Laser alignment of 3-acetylpyrrole at 5 GW/cm²

Treat 3-acetylpyrrole (SMILES CC(=O)c1cc[nH]c1), with the dihedral O–C–C–C(also bonded to H and N) near 0°, as a rigid rotor with polarizabilities 16.01, 12.79 and 7.66 Å³ along its principal axes of inertia a, b and c (B3LYP/def2-SVPD), in a linearly polarized, nonresonant laser. With no angular momentum about the polarization, a state is a function of the polarization's direction n = (x, y, z) in that frame. In GHz, with L = −i n×∇ on the unit sphere, rounded rotational constants, a coupling of 0.3163 per Å³·GW/cm² and an isotropic shift dropped,

H = 4.82 L_x² + 1.53 L_y² + 1.17 L_z² − 13.2x² − 8.1y².

Ignoring nuclear spin, bound the ground level E, the distance δ to the lowest level that is odd under n → −n, and the alignment ⟨x²⟩. All claims are about this model, not about experiment.

Bounds, including derived ones, are rounded outwards (lower ones down, upper ones up). Percentages come from the printed numbers.

Write X = x², Y = y² and Z = z², so that X + Y + Z = 1. Since ‖(iL_x − w·yz)ψ‖² ≥ 0, L_x² ≥ w(Z − Y) − w²YZ for any real w, and cyclically for the other axes. The choices w = (−0.47, 2.1, −1.64) give

4.82 L_x² ≥ −2.2654(Z − Y) − 1.064738YZ,
1.53 L_y² ≥ 3.213(X − Z) − 6.7473ZX,
1.17 L_z² ≥ −1.9188(Y − X) − 3.146832XY,

so H ≥ U ≈ −8.0682X − 7.7534Y − 5.4784Z − 1.0647YZ − 6.7473ZX − 3.1468XY. A quadratic on a triangle is lowest at a corner, or at a stationary point of an edge or of the inside. The corners give −8.0682, −7.7534 and −5.4784, and the stationary points −8.7086 at (0.692, 0, 0.308), −8.7054 at (0.55, 0.45, 0) and −8.7207 at (0.617, 0.216, 0.166). Hence E ≥ −8.721, where the potential alone gives −13.2.

The table shows what each square is worth, with the other w's optimized again. If the w's add to zero, U is the local energy of the exponential of a quadratic form, as in Barta's method. Slack is the distance to the best upper bound below, −8.20585108, relative to the zero-point energy 4.99.

choice | bound | slack
all three free | −8.721 | 10%
sum zero: (−0.47, 2.1, −1.63) | −8.722 | 10%
without 4.82 L_x² | −9.048 | 17%
without 1.53 L_y² | −10.04 | 37%
without 1.17 L_z² | −9.55 | 27%

Here the third free parameter gains almost nothing over Barta's form.

From above, a constant has energy −21.3/3, so E ≤ −7.100, too high by 22% of the zero-point energy. To converge, keep the spherical harmonics of one parity up to degree J (Ritz's upper bound), and among the rest replace the potential by −13.2. That lowers H and leaves only degree J + 2 coupled, while higher degrees lie above 1.17(J + 4)(J + 5) − 13.2.

J (even, odd) | E | odd level | δ | time
0, 1 | [−9.2, −7.1] | [−7.44, −6.83] | [−0.4, 2.4] | 10 ms
2, 3 | [−8.212, −8.178] | [−7.2627, −7.2579] | [0.915, 0.955] | 10 ms
4, 5 | [−8.20587, −8.20573] | [−7.2620577, −7.2620481] | [0.94367, 0.94383] | 10 ms
6, 7 | [−8.20585123, −8.20585108] | [−7.2620570282, −7.2620570209] | [0.943794, 0.943795] | 20 ms

This passes the three squares at J = 2. Without the laser δ would be 2.7, so it is now 0.35 of that. E is concave in the coefficient 13.2 of −x², with slope −⟨x²⟩. It is at least −8.15095 at 13.1 and −8.26101 at 13.3, and at most −8.20585 midway. So (−8.15095 + 8.20585)/0.1 ≤ ⟨x²⟩ ≤ (−8.20585 + 8.26101)/0.1, and the a axis of 3-acetylpyrrole has 0.5490 ≤ ⟨x²⟩ ≤ 0.5516. The last Ritz state has means (0.55, 0.246, 0.204) for (X, Y, Z), uncertified.

Gaps and ratios use the printed bounds unless stated. Intermediate decimals and uncertified values are each rounded from full precision.